Weighted clusters for the spin-1/2 Heisenberg model in a field on a bond-depleted body-centred cubic lattice, J = (1, 1, 1, 1), h = 1

Spins 1/2 sit on an infinite body-centred cubic lattice with 3/8 of its bonds removed. Its 3D cell has four sites (A1, A2, B1, B2), and A2(−1,−1,0) is A2 shifted by (−1,−1,0) cells. Each cell's ten bonds form four symmetry classes:
class 1, J₁ = 1: A1–A2, A1–A2(−1,−1,0) (making chains)
class 2, J₂ = 1: B1–B2, B1–B2(1,−1,0) (making chains)
class 3, J₃ = 1: A1–B2(−1,0,−1), A1–B2(0,−1,−1), A2–B1, A2–B1(−1,1,0) (making chains)
class 4, J₄ = 1: A1–A2(−1,0,0), A1–A2(0,−1,0) (making chains)
H = Σ J Sᵢ·Sⱼ − h Σ Sᶻᵢ counts each bond once, with h = 1 and ħ = 1. Bound the ground-state energy per site, e.

Bounds are rounded outwards (lower ones down, upper ones up), and the levels in the term-by-term sum down. Unless stated otherwise, gaps and percentages come from the printed numbers.

Let c₁, c₂, c₃, c₄ be the means of ⟨S·S⟩ over each class and m(A), m(B) those of ⟨Sᶻ⟩ over each letter's sites. Then e = 0.5 c₁ + 0.5 c₂ + c₃ + 0.5 c₄ − 0.5 m(A) − 0.5 m(B). Let each bond take the field (1/6)|J| from an A site and 0.25 |J| from a B site. One bond splits by its total Sᶻ, with levels −0.75, 0.25, 1/12, 5/12 in classes 1 and 4; −0.75, 0.25, 0, 0.5 in class 2; −0.25 ± √(0.5² + (1/24)²), 1/24, 11/24 in class 3. Term by term, e ≥ −(3/2) × 0.75 − 0.7518 = −1.8768.

Any state bounds e from above. These repeat a unit along the given cell vectors, perhaps with commuting or disjoint gates on top, so that interval arithmetic can evaluate them on the infinite lattice.
optimized unit | repeated by | e ≤
four unentangled spins | (1,0,0) (0,1,0) (0,0,1) | −0.6784
four spins with 10 commuting gates exp(−iθSᶻSᶻ), one a bond, in local axes | (1,0,0) (0,1,0) (0,0,1) | −0.8009
one 16-site cluster | (2,−2,0) (1,1,0) (0,0,1) | −0.7602
one 16-site cluster joined by four 4-site gates | (2,−2,0) (1,1,0) (0,0,1) | −0.8043

For Anderson's cluster bound, spread one cell's total couplings, 2 for c₁, 2 for c₂, 4 for c₃, 2 for c₄, −2 for m(A) and −2 for m(B), over the matching terms in a cluster, to make an operator W. Averaged over its symmetry copies, ⟨W⟩ = 4e in the ground state, so e ≥ λ/4 for its lowest eigenvalue λ. The weights can be tuned, and other terms added with weights that cancel over equivalent places, since neither changes that average. These are five of 38 clusters tried with tuned weights, each the best trade-off of bound and simplicity in its size range, except IV, picked as a weaker contrast:
I, a class-3 bond with seven of its eight neighbours: A1, B2(−1,0,−1), B1(−1,0,−1), B2(0,−1,−1), A2(−1,0,0), A2(0,−1,0), B1(−2,1,−1), A2, A2(−1,−1,0)
II, a class-3 bond with its eight neighbours and one further site: A1, B2(−1,0,−1), A2(−1,0,0), A1(−1,1,0), B1(−1,0,−1), B2(0,−1,−1), A2(0,−1,0), B1(−2,1,−1), A2(−1,0,−1), A2, A2(−1,−1,0)
III, A1 with its six neighbours and five further sites: A1, B2(−1,0,−1), B2(0,−1,−1), B1(−1,0,−1), A2(−1,0,0), A2(0,−1,0), A2, A2(−1,−1,0), A1(1,−1,0), A1(−1,1,0), B1(0,−1,−1), B1(−2,1,−1)
IV, a class-4 bond with eight of its ten neighbours and two further sites: A1, A2(−1,0,0), B1(−1,0,0), B2(−1,0,−1), A2(0,−1,0), A1(−1,1,0), B2(−1,0,0), B1(−1,0,−1), A2, A1(−1,0,0), A1(0,1,0), A2(−1,−1,0)
V, a square with its ten neighbours: A1, B2(−1,0,−1), B1(−1,0,−1), B2(0,−1,−1), A2(−1,0,−1), A2(0,−1,−1), B1(0,−1,−1), B1(−2,1,−1), A2(−1,0,0), A2(0,−1,0), A1(1,−1,0), A1(−1,1,0), A2, A2(−1,−1,0)

The table has certified lower bounds on e, with the number of free weights in brackets. The gap is from a row's best bound to the best trial state's energy, relative to that energy's magnitude, 0.8043.
cluster | sites | bonds by class | equal weights | tuned weights | added pair terms | added three-site terms | gap | seconds
I | 9 | 2+3+2+2 | −1.0837 | −0.9140 (10) | −0.9074 (32) | −0.9052 (113) | 13% | 5
II | 11 | 2+3+5+3 | −1.0565 | −0.8924 (16) | −0.8774 (58) | not run | 9.1% | 4
III | 12 | 2+4+4+4 | −1.0294 | −0.8882 (8) | −0.8815 (24) | −0.8771 (74) | 9.1% | 13
IV | 12 | 4+2+4+5 | −1.0428 | −0.9624 (6) | −0.9572 (16) | −0.9531 (55) | 19% | 9
V | 14 | 2+4+8+4 | −1.0173 | −0.8800 (11) | −0.8699 (41) | not run | 8.2% | 20
On V, tuned weights close 64% of the gap from −1.0173 and added pair terms 4.7%. The 11 sites of II beat the 12 of IV by 0.0757.

Number the sites of V from 1 to 14. Each row's terms share its weight evenly.
for | terms | equal weight | mean in a ground state of that W | tuned weight
c₁ | 1–13, 1–14 | 2 | −0.440 | 2
c₂ | 2–3, 3–4 | 1 | −0.327 | 1.29
c₂ | 2–8, 4–7 | 1 | −0.341 | 0.71
c₃ | 1–2, 1–4 | 1 | −0.211 | 2.9
c₃ | 2–12, 4–11 | 1 | −0.321 | 0.56
c₃ | 3–5, 3–6 | 1 | −0.344 | 0.48
c₃ | 5–8, 6–7 | 1 | −0.568 | 0.06
c₄ | 1–9, 1–10 | 1 | −0.209 | 1.98
c₄ | 9–12, 10–11 | 1 | −0.592 | 0.02
m(A) | 1 | −2/9 | −0.212 | −1.34
m(A) | 5, 6 | −4/9 | 0.048 | −0.08
m(A) | 9, 10 | −4/9 | 0.205 | −0.24
m(A) | 11, 12 | −4/9 | −0.148 | −0.11
m(A) | 13, 14 | −4/9 | 0.348 | −0.23
m(B) | 2, 4 | −0.8 | 0.198 | −1.32
m(B) | 3 | −0.4 | −0.061 | −0.49
m(B) | 7, 8 | −0.8 | −0.014 | −0.19
Equal weights let c₃ be −0.568 on 5–8 but −0.211 on the equivalent 1–2. Tuning gives these two terms the weights 0.030 and 1.5, and both means become −0.321 in a mixture of the tuned W's lowest states. For total Sᶻ = −1, 0, 1, 2, 3, W's lowest levels are −3.4779, −3.5125, −3.5198, −3.4948, −3.4306, and no other sector goes below the least of them. With these rounded weights, interval Cholesky factorization proves W ≥ −3.5198, so e ≥ −0.8800.

That optimum still tells apart operators that the lattice makes equivalent. Added terms equalize the sets (a), (b) and (c) in turn, each the best of up to four tried, using five of the 30 further free weights.
set | added terms | mean just before its turn | weight
(a) | SˣSˣ + SʸSʸ on 1–3 | 0.174 | −0.53
(a) | SˣSˣ + SʸSʸ on 2–5, 4–6 | 0.207 | 0.31
(a) | SˣSˣ + SʸSʸ on 7–11, 8–12 | 0.223 | 0.22
(b) | SˣSˣ + SʸSʸ on 1–11, 1–12 | 0.189 | −0.34
(b) | SˣSˣ + SʸSʸ on 5–6 | 0.237 | 0.07
(b) | SˣSˣ + SʸSʸ on 9–10 | 0.241 | 0.27
(c) | Sᶻ₃Sᶻ₉, Sᶻ₃Sᶻ₁₀ | −0.027 | 0.22
(c) | Sᶻ₈Sᶻ₉, Sᶻ₇Sᶻ₁₀ | −0.058 | −0.22
The 17 earlier weights are now 2, 1.36, 0.64, 2.76, 0.49, 0.71, 0.04, 2, 0, −1.25, −0.13, −0.23, −0.14, −0.25, −1.21, −0.61, −0.18. With this rounding, W ≥ −3.4972, so e ≥ −0.8743, a gain of 0.0057. With unrounded weights, the three steps bring 49%, 36% and 15% of the gain. The table's −0.8699 comes from a separate certificate, with all 41 free weights tuned to seven decimals.

The best lower bound is the table's entry for V with added pair terms, whose certificate isn't printed. So −0.8699 ≤ e ≤ −0.8043, which is 0.1259 to 0.1915 below the unentangled state's −0.6784. Diagonalizing 16 sites with periods (2,0,0) (0,2,0) (0,0,1) gives an uncertified −0.8611.
uncertified mean | optimum of cluster V | best trial state | difference × coefficient in e
c₁ | −0.3165 | −0.2725 | 0.0220
c₂ | −0.3293 | −0.3151 | 0.0071
c₃ | −0.3201 | −0.2824 | 0.0377
c₄ | −0.3121 | −0.2898 | 0.0112
m(A) | 0.0543 | 0.0613 | −0.0035
m(B) | 0.0871 | 0.1050 | −0.0090
The last column adds up to 0.0655, which differs from cluster V's gap of 0.0656 owing to rounding.

Retuning cluster III, without added terms, at other values of h gives these bounds, beside some of its uncertified means:
h | e ≥ | m(A) | m(B)
0.25 | −0.8579 | 0.01 | 0.01
0.5 | −0.8624 | 0.02 | 0.03
0.75 | −0.8723 | 0.04 | 0.06
1.25 | −0.9094 | 0.06 | 0.11
1.5 | −0.9343 | 0.08 | 0.14
2 | −1.0048 | 0.12 | 0.22
Used as a trial state at another h, the original ground state has energy e + (−0.5 m(A) − 0.5 m(B))(h − 1), which can't be below that row's bound. Since e ≤ −0.8043, h = 2 gives 0.5 m(A) + 0.5 m(B) ≤ (−1.0048 + 0.8043)/(−1) ≤ 0.201 and h = 0.25 gives 0.5 m(A) + 0.5 m(B) ≥ (−0.8579 + 0.8043)/0.75 ≥ −0.072.